Zero-point isotope shift between ⁸⁵Rb¹³⁰Te and ⁸⁷Rb¹³⁰Te

The ²Π state of ⁸⁵Rb¹³⁰Te, not rotating and with electron spin ignored, is modelled in cm⁻¹ on the whole line by

H = −0.30256 d²/dx² + V, V = 12340y² − 200y³ + 900y⁴ − 600y⁵, y = 1 − e⁻ˣ < 1.

Here x = 0.96(r − 3.367) for a bond length r in Å, and the reduced mass 51.3484 u gives the kinetic coefficient K = 0.30256. V was fitted to CCSD(T)/def2-TZVPP energies from 3.08 to 3.80 Å (rms error 0.5 cm⁻¹ about its unrounded minimum) and made to keep a single well outside that range; the rounded numbers define H.

For ⁸⁷Rb¹³⁰Te (reduced mass 52.0721 u) V is the same and K = 0.298355. With E(K) the lowest eigenvalue, bound Δ = E(0.30256) − E(0.298355), and the rms spread of r in ⁸⁵Rb¹³⁰Te. All claims are about this model, not about experiment.

Bounds, including derived ones and any figure marked "at least", are rounded outwards (lower ones down, upper ones up). Percentages of Δ come from the printed bounds, and ⟨V⟩ is the printed upper bound less the kinetic energy.

Sturm's theorem gives V ≥ 12328y² − 0.002, a Morse curve, so at each K used below

E(K) ≥ √(12328K) − K/4 − 0.002.

This is 60.9957 for ⁸⁵Rb¹³⁰Te and 60.5709 for ⁸⁷Rb¹³⁰Te. The state exp(−px − be⁻ˣ) has kinetic energy Kp/2. For ⁸⁵Rb¹³⁰Te, p = 201.49 and b = 202 give 30.4814072 and ⟨V⟩ ≈ 30.5613553, so E ≤ 61.0427625, with energy variance 0.007106. For ⁸⁷Rb¹³⁰Te, p = 202.99 and b = 203.5 give 30.2815407 and ⟨V⟩ ≈ 30.3359644, so E ≤ 60.6175051, with energy variance 0.005878. From V ≥ 12300y², the next levels are at least 182.3 and 181. Temple's inequality subtracts 0.007106/121.26 and 0.005878/120.38, leaving the lower bounds 61.0427038 and 60.6174561.

Subtracting gives 0.378 ≤ Δ ≤ 0.472 with the Morse bound. But H is linear in K, so E(K) is concave, and the slope Δ/0.004205 lies between those of chords reaching a distance h further out on either side, to fictitious masses. Errors in E are then multiplied by 0.004205/h, while curvature costs more as h grows. With h = 0.04, the Morse formula gives E(0.34256) ≥ 64.8975 and E(0.258355) ≥ 56.3692, so

(64.8975 − 61.0427625)/0.04 ≤ Δ/0.004205 ≤ (60.6175051 − 56.3692)/0.04, or 0.405 ≤ Δ ≤ 0.447.

The table repeats this with three grades of bound on E, each also calculated at the fictitious masses. The last multiplies the trial state by a sextic in y (5 ms per mass), which gives [61.0427425, 61.0427426] and [60.6174882, 60.6174883] for the two real ones.

Δ from | Morse | Temple | Temple, 7 functions
subtraction | [0.378, 0.472] | [0.42519, 0.42531] | [0.4252542, 0.4252544]
h = 0.1 | [0.391, 0.472] | [0.393, 0.471] | [0.393, 0.471]
h = 0.04 | [0.405, 0.447] | [0.410, 0.443] | [0.410, 0.443]
h = 0.01 | [0.400, 0.450] | [0.420, 0.431] | [0.420, 0.431]
h = 0.003 | [0.35, 0.50] | [0.4226, 0.4280] | [0.4227, 0.4279]
h = 0.0006 | [0.09, 0.76] | [0.4231, 0.4274] | [0.4235, 0.4270]

With the Morse bound, chords at h = 0.04 narrow the width from 22% of Δ to 9.9%. With Temple's, subtraction (0.028% of Δ) beats the best chords (1.0%, at h = 0.0006). With 7 functions, subtraction (4.7×10⁻⁵% of Δ) beats the best chords (0.82%, at h = 0.0006). The table's best ends give 0.4252542 ≤ Δ ≤ 0.4252544 cm⁻¹. The harmonic rule √12340·(√0.30256 − √0.298355) = 0.426093 is too high by at least 0.00083; less the Morse term 0.004205/4 it is 0.425042, too low by at least 0.00021.

The slope dE/dK is ⟨−d²/dx²⟩. Chords to K = 0.30256 ± 0.0003, with 11 functions, put it between 100.752 and 100.803, so Heisenberg's inequality gives Var x ≥ 1/(4·100.803). In the other direction, the sum rule Σₙ(Eₙ − E₀)|x₀ₙ|² = 0.30256 gives Var x ≤ 0.30256/(E₁ − E₀). From V ≥ 12300y², E₂ ≥ 303, and Lehmann's method with 10 functions proves E₁ − E₀ ≥ 121.651. Dividing by the scale 0.96 Å⁻¹, the rms spread of r in ⁸⁵Rb¹³⁰Te lies in [5.1875, 5.1949] pm. A grid solution has 5.1915 pm, with 0.26% of the sum rule beyond n = 1 (both uncertified). The harmonic value 5.18308 pm is too low by at least 0.0044 pm.

Gaps and ratios use the printed bounds unless stated. Intermediate decimals and uncertified values are each rounded from full precision.